An angle-dependent inverse-square term in two dimensions

(a) In polar coordinates in two dimensions, let K = −∇² − 4/r + V(θ)/r² with V = 1 − (1/10) cos θ (ħ²/2m = 1). Decide whether K is bounded below, and if so enclose its lowest energy E₀.
(b) As in (a), with V = 1 − cos θ.
(c) As in (a), with V = 2 − 2 cos θ.

Bounds are rounded outwards (lower ones down, upper ones up). Gaps and percentages come from the rounded numbers as printed.

(a) Let Λ be the lowest level of the angular operator H = −d²/dθ² + V. The radial problem has Λ/r², so by Hardy's inequality K is bounded below if Λ > 0, and not if Λ < 0. The ground state of H has no node, so work among states even in θ. With c = cos θ ∈ [−1, 1], V = 1 − c/10.

For real W(θ), integrating ‖ψ′ + Wψ‖² by parts gives H = A†A + U, with A = d/dθ + W and U = V + W′ − W². As A†A ≥ 0, Λ ≥ inf U, and a number lies under U if the difference can be written with no negative term. With W = (bc + a) sin θ, U = b²c⁴ + 2abc³ + (a² − b² + 2b)c² + (−2ab + a − 1/10)c − a² − b + 1, and inf U is largest near a = 0.0997 and b = −0.00488. For W = (1/10 − c/250) sin θ,
  W′ = −c²/125 + c/10 + 1/250 and W² = −c⁴/62500 + c³/1250 − 156c²/15625 − c/1250 + 1/100
  U = c⁴/62500 − c³/1250 + 31c²/15625 + c/1250 + 497/500
  U − 1987/2000 = (1/3125)(c + 5/4)² + c²(1 − c)(49/62500 − c/62500) + 11c²/12500 ≥ 0
so Λ ≥ 1987/2000 = 0.9935.

Take ψ = 1 + c/10, so that ψ′ = −(1/10) sin θ. Averaging over the normalized measure, ⟨cⁿ⁺²⟩/⟨cⁿ⟩ = (n + 1)/(n + 2) and odd moments vanish, so ⟨c²⟩ = 1/2. Then
  norm = ⟨c²/100 + c/5 + 1⟩ = 1/200 + 1 = 201/200
  kinetic = ⟨−c²/100 + 1/100⟩ = −1/200 + 1/100 = 1/200
  potential = ⟨−c³/1000 − c²/100 + c/10 + 1⟩ = −1/200 + 1 = 199/200
and Λ ≤ (1/200 + 199/200)/(201/200) = 200/201 < 0.995025.

So K is bounded below. Its Friedrichs extension has E₀ = −16/(1 + 2√Λ)², which increases with Λ: E₀ ≥ −16/(1 + 2√(1987/2000))² > −1.785520 and E₀ ≤ −16/(1 + 2√(200/201))² < −1.783696.

So −1.785520 ≤ E₀ ≤ −1.783696, a gap of 0.10% of the binding energy. Numerically (uncertified) E₀ ≈ −1.7837001. On the same scale the lower bound misses it by 0.10%, and the upper by 0.00023%.

(b) With c = cos θ ∈ [−1, 1], V = 1 − c.

With W = (bc + a) sin θ, U = b²c⁴ + 2abc³ + (a² − b² + 2b)c² + (−2ab + a − 1)c − a² − b + 1, and inf U is largest near a = 0.731 and b = −0.136. For W = (11/15 − 17c/120) sin θ,
  W′ = −17c²/60 + 11c/15 + 17/120 and W² = −289c⁴/14400 + 187c³/900 − 497c²/960 − 187c/900 + 121/225
  U = 289c⁴/14400 − 187c³/900 + 15c²/64 − 53c/900 + 1087/1800
  U − 71/120 = (1 − c)[(49/1100)(c − 11/21)² + c²(7559/52800 − 289c/14400)] ≥ 0
so Λ ≥ 71/120 > 0.5916.

Take ψ = 1 + 4c/5 + c²/5, so that ψ′ = (−2c/5 − 4/5) sin θ. Averaging over the normalized measure, ⟨cⁿ⁺²⟩/⟨cⁿ⟩ = (n + 1)/(n + 2) and odd moments vanish, so ⟨c²⟩ = 1/2 and ⟨c⁴⟩ = 3/8. Then
  norm = ⟨c⁴/25 + 8c³/25 + 26c²/25 + 8c/5 + 1⟩ = 3/200 + 13/25 + 1 = 307/200
  kinetic = ⟨−4c⁴/25 − 16c³/25 − 12c²/25 + 16c/25 + 16/25⟩ = −3/50 − 6/25 + 16/25 = 17/50
  potential = ⟨−c⁵/25 − 7c⁴/25 − 18c³/25 − 14c²/25 + 3c/5 + 1⟩ = −21/200 − 7/25 + 1 = 123/200
and Λ ≤ (17/50 + 123/200)/(307/200) = 191/307 < 0.6222.

So K is bounded below. Its Friedrichs extension has E₀ = −16/(1 + 2√Λ)², which increases with Λ: E₀ ≥ −16/(1 + 2√(71/120))² > −2.4832 and E₀ ≤ −16/(1 + 2√(191/307))² < −2.4083.

So −2.4832 ≤ E₀ ≤ −2.4083, a gap of 3.1% of the binding energy. Numerically (uncertified) E₀ ≈ −2.40983. On the same scale the lower bound misses it by 3.0%, and the upper by 0.063%.

(c) With c = cos θ ∈ [−1, 1], V = 2 − 2c.

With W = (bc + a) sin θ, U = b²c⁴ + 2abc³ + (a² − b² + 2b)c² + (−2ab + a − 2)c − a² − b + 2, and inf U is largest near a = 1.12 and b = −0.221. For W = (11/10 − c/5) sin θ,
  W′ = −2c²/5 + 11c/10 + 1/5 and W² = −c⁴/25 + 11c³/25 − 117c²/100 − 11c/25 + 121/100
  U = c⁴/25 − 11c³/25 + 77c²/100 − 23c/50 + 99/100
  U − 9/10 = (1 − c)(c − 1/2)²(9/25 − c/25) ≥ 0
so Λ ≥ 9/10 = 0.9.

Take ψ = 1 + 7c/5 + 3c²/5, so that ψ′ = (−6c/5 − 7/5) sin θ. Averaging over the normalized measure, ⟨cⁿ⁺²⟩/⟨cⁿ⟩ = (n + 1)/(n + 2) and odd moments vanish, so ⟨c²⟩ = 1/2 and ⟨c⁴⟩ = 3/8. Then
  norm = ⟨9c⁴/25 + 42c³/25 + 79c²/25 + 14c/5 + 1⟩ = 27/200 + 79/50 + 1 = 543/200
  kinetic = ⟨−36c⁴/25 − 84c³/25 − 13c²/25 + 84c/25 + 49/25⟩ = −27/50 − 13/50 + 49/25 = 29/25
  potential = ⟨−18c⁵/25 − 66c⁴/25 − 74c³/25 + 18c²/25 + 18c/5 + 2⟩ = −99/100 + 9/25 + 2 = 137/100
and Λ ≤ (29/25 + 137/100)/(543/200) = 506/543 < 0.9319.

So K is bounded below. Its Friedrichs extension has E₀ = −16/(1 + 2√Λ)², which increases with Λ: E₀ ≥ −16/(1 + 2√(9/10))² > −1.9060 and E₀ ≤ −16/(1 + 2√(506/543))² < −1.8629.

So −1.9060 ≤ E₀ ≤ −1.8629, a gap of 2.3% of the binding energy. Numerically (uncertified) E₀ ≈ −1.86553. On the same scale the lower bound misses it by 2.2%, and the upper by 0.14%.